Three proposed lower bounds for 5 spin-polarized electrons in a 3D trap

In the 3D continuum and in oscillator units, 5 spin-polarized electrons have H = Σ (pᵢ² + rᵢ²)/2 + Σ 3/(2rᵢⱼ), with ten pairs. E is the lowest energy.
Test these claims.
(a) Keep 0.6 of the trap with the kinetic energy, which scales the energy without repulsion, 25/2, and 0.4 with the repulsion, for a classical minimum: E ≥ (25/2)·√0.6 + 0.4^(1/3)·22.5/7.5^(1/3).
(b) The oscillator shells give at least 25/2, and by convexity the classical potential energy is at least 22.5/7.5^(1/3), so E ≥ 25/2 + 22.5/7.5^(1/3).
(c) Use 1/r ≥ 3/(2·2.7) − r²/(2·2.7³). Each electron's 4 partners reduce its spring constant by 6/2.7³, and the terms rᵢ·rⱼ average to zero, so E ≥ (25/2)·√(1 − 6/2.7³) + 22.5/2.7.

Final and intermediate bounds are rounded outwards (lower ones down, upper ones up) unless marked otherwise, with their coefficients rounded in the safe direction. Gaps come from the printed bounds.

1. A determinant. Fill the unit oscillator's orbitals, labelled by Cartesian quanta: (0,0,0) (1,0,0) (0,1,0) (0,0,1) (1,1,0) for all spins parallel. The pair distribution follows from the form factors ⟨a|e^(ik·r)|b⟩, quoted without e^(−x/2), where x = k²/2. Each mode contributes the Laguerre polynomial Lₙ(y) on the diagonal, and the squared modulus (m!/n!)y^(n−m)[Lₘ^(n−m)(y)]² between m < n quanta, with y half the square of that component of k. The squared form factors between different orbitals average to x/3 for (0,0,0)(1,0,0), (0,0,0)(0,1,0), (0,0,0)(0,0,1); x²/15 for (0,0,0)(1,1,0), (1,0,0)(0,1,0), (1,0,0)(0,0,1), (0,1,0)(0,0,1); x/3 − 2x²/15 + x³/35 for (1,0,0)(1,1,0), (0,1,0)(1,1,0); x³/105 for (0,0,1)(1,1,0).
Averaged over directions, the square of the diagonal form factors' sum is 25 − 50x/3 + 53x²/15 − 26x³/105 + x⁴/105.
Exchange removes the sum of all squared moduli, 5 + 19x²/15 + 2x³/105 + x⁴/105.
Halving the rest, Σ⟨e^(ik·rᵢⱼ)⟩ = (10 − 25x/3 + 17x²/15 − 2x³/15)e^(−x). By Fourier transformation, xʲe^(−x) adds to ⟨rˢ⟩ the Gaussian's value times (−s/2)(1 − s/2)…(j − 1 − s/2).
In Σ⟨1/rᵢⱼ⟩ the powers of x count as 1, 1/2, 3/4, 15/8 times √(2/π), which gives (10 − 25/6 + 0.85 − 1/4)·√(2/π) ≤ 5.1331.
No particle can lose a quantum, so the centre of mass is in its ground state, and the relative motion has the oscillator energy 5 + 6 = 11, half of it kinetic.

2. The upper bound. Stretching only the relative coordinates by t gives ⟨H⟩ ≤ 3/2 + 11/(2t²) + 11t²/2 + 7.6997/t. At t = 1.16, E ≤ 19.626.

3. A bound that holds. 1/r is convex in r², so 1/r ≥ 3/(2d) − r²/(2d³) for any d > 0, which leaves a solvable oscillator. The sum of rᵢⱼ² is the particle number times the sum of squared distances from the centre of mass, so only the relative modes soften, to a frequency Ω. Here Ω² = 1 − 7.5/d³ and the constant is 22.5/d. Filling shells, the relative modes give at least 11Ω. At and near the optimized d:
d = 2.4: Ω = √(1 − 7.5/2.4³) ≥ 0.6763 and E ≥ 3/2 + 11·0.6763 + 22.5/2.4 ≥ 18.314
d = 2.66: Ω = √(1 − 7.5/2.66³) ≥ 0.7755 and E ≥ 3/2 + 11·0.7755 + 22.5/2.66 ≥ 18.489
d = 3.3: Ω = √(1 − 7.5/3.3³) ≥ 0.8895 and E ≥ 3/2 + 11·0.8895 + 22.5/3.3 ≥ 18.102

4. The claims.
(a) comes to 18.151 (rounded down), and is sound. The trap is at least Σ rᵢⱼ²/10, and each of the 10 terms 0.4r²/10 + 3/(2r) is bounded by its own minimum.
(b) comes to 23.994 (rounded down), and is false: the trial state lies at least 4.368 below it. Both numbers use the whole trap.
(c) comes to about 18.755, which the bounds here don't decide. The argument fails. Σ rᵢ·rⱼ over pairs can be as low as −Σ rᵢ²/2, which replaces 4 by 5 for the relative modes.

Result: 18.489 ≤ E ≤ 19.626. Relative to the trial energy's rise above the free level, 19.626 − 25/2 = 7.126, the gaps are 16.0% (tangent) and 20.7% (claim (a)).